The saturation field of the spin-1 XXZ bond-alternating chain with single-ion anisotropy and biquadratic exchange

Each cell n ∈ ℤ has spins aₙ and bₙ of length 1 (ħ = 1), and

H = H₀ − h Sᶻ_total, with H₀ = Σₙ [aˣₙbˣₙ + aʸₙbʸₙ + 1.5 aᶻₙbᶻₙ + 0.25 (bˣₙaˣₙ₊₁ + bʸₙaʸₙ₊₁) + 0.375 bᶻₙaᶻₙ₊₁ − (aᶻₙ)² − (bᶻₙ)² − 0.25 (aₙ·bₙ)²].

Bracket h_sat, the least h at which the polarized state is a ground state.

Bounds and percentage ranges are rounded outwards (lower ends down, upper ends up). Excesses come from the printed numbers.

The polarized state has ⟨H₀⟩ = 1.5 × 1 + 0.375 × 1 − 2 × 1 − 0.25 × 1 = −0.375 per cell. A magnon (one spin lowered by a step) of momentum k costs an eigenvalue of h + T, where the Hermitian matrix T has

T_aa = −0.875, T_bb = −0.875, T_ab = 1 + 0.25 e^(−ik).

With u = cos k, det(h + T) = h² − 1.75h − 0.5u − 19/64. This is (h − 2.125)(h + 0.375) at k = 0 and (h − 1.625)(h − 0.125) at k = π. Over all k, the largest root in h occurs at k = 0. Below it a magnon lowers the energy, so h_sat ≥ h₁ = 2.125, where det(h + T) = −0.5(u − 1).

N magnons that change H₀ by E prove h_sat ≥ −E/N. A site named twice is lowered twice. On Bloch sums of the magnon pairs a₁a₁, a₁b₁, b₁b₁ and b₁a₂ with momentum 0, H₀ changes by [[−4, 1.25, −0.25, 0.25], [1.25, −0.5, 1.25, 0], [−0.25, 1.25, −4, 0.25], [0.25, 0, 0.25, −1.375]], with lowest level at most −4.9819, so h_sat ≥ 2.4909, above h₁. Each row below limits the span from the first magnon to the last, in sites ordered a₁, b₁, a₂, …, which cramps the larger N.

N | greatest span | states | momentum | mean span | h_sat ≥ | above h₁?
2 | 48 | 98 | 0 | 0.2 | 2.5073 | yes
3 | 24 | 648 | 0 | 11.8 | 2.3776 | yes
4 | 12 | 860 | 0 | 7.0 | 2.5047 | yes
5 | 8 | 756 | 0 | 6.2 | 2.3845 | yes
6 | 6 | 432 | 0 | 4.6 | 2.4023 | yes

The two magnons favour a₁a₁ (41%), b₁b₁ (41%) and a₁b₁ (13%), with the rest spread over other configurations.

From above, H is the sum of the translates of

K = aˣ₁bˣ₁ + aʸ₁bʸ₁ + (3/2) aᶻ₁bᶻ₁ + (1/4) (bˣ₁aˣ₂ + bʸ₁aʸ₂) + (3/8) bᶻ₁aᶻ₂ − (1/2) [(aᶻ₁)² + (aᶻ₂)²] − (bᶻ₁)² − (1/4) (a₁·b₁)² − h[(1/2) (aᶻ₁ + aᶻ₂) + bᶻ₁],

whose polarized state lies below all its states with 1, 2, 3 and 4 magnons beyond h ≈ 2.972, 3.6791, 2.412 and 2.218 respectively (no larger number needs more than the highest of these), so h_sat ≤ 3.680. Longer runs of sites, and added terms that cancel between translates, give these upper bounds:

best cluster tried of each length | equal shares | best terms added | excess over 2.5073 | time
a₁b₁a₂ | 3.680 | 2.533 | 1.0% | 0.04 s
a₁…b₂ | 2.722 | 2.522 | 0.59% | 0.08 s
a₁…a₃ | 3.370 | 2.5116 | 0.17% | 0.2 s
a₁…b₃ | 2.702 | 2.5098 | 0.10% | 0.9 s

So 2.5073 ≤ h_sat ≤ 2.5098, which exceeds h₁ by 17.9 to 18.2%. The lower bound comes from the row with N = 2 and greatest span 48, and the upper from the row a₁…b₃, by separate certificates that are not printed.

With coupling g on (aₙ·bₙ)², and 2, 3 and 4 magnons kept within spans of only 32, 16 and 10 sites, which can understate or hide their binding:

g | h₁ | reached at | from 2 to 4 magnons | best upper bound on a₁…b₃
−0.125 | 2.125 | k = 0 | 2.3396 (N = 2) | 2.3442
−0.375 | 2.125 | k = 0 | 2.6798 (N = 2) | 2.6813
−0.5 | 2.125 | k = 0 | 2.8551 (N = 2) | 2.8561
−0.75 | 2.125 | k = 0 | 3.2111 (N = 2) | 3.2116
−1 | 2.125 | k = 0 | 3.5716 (N = 2) | 3.5720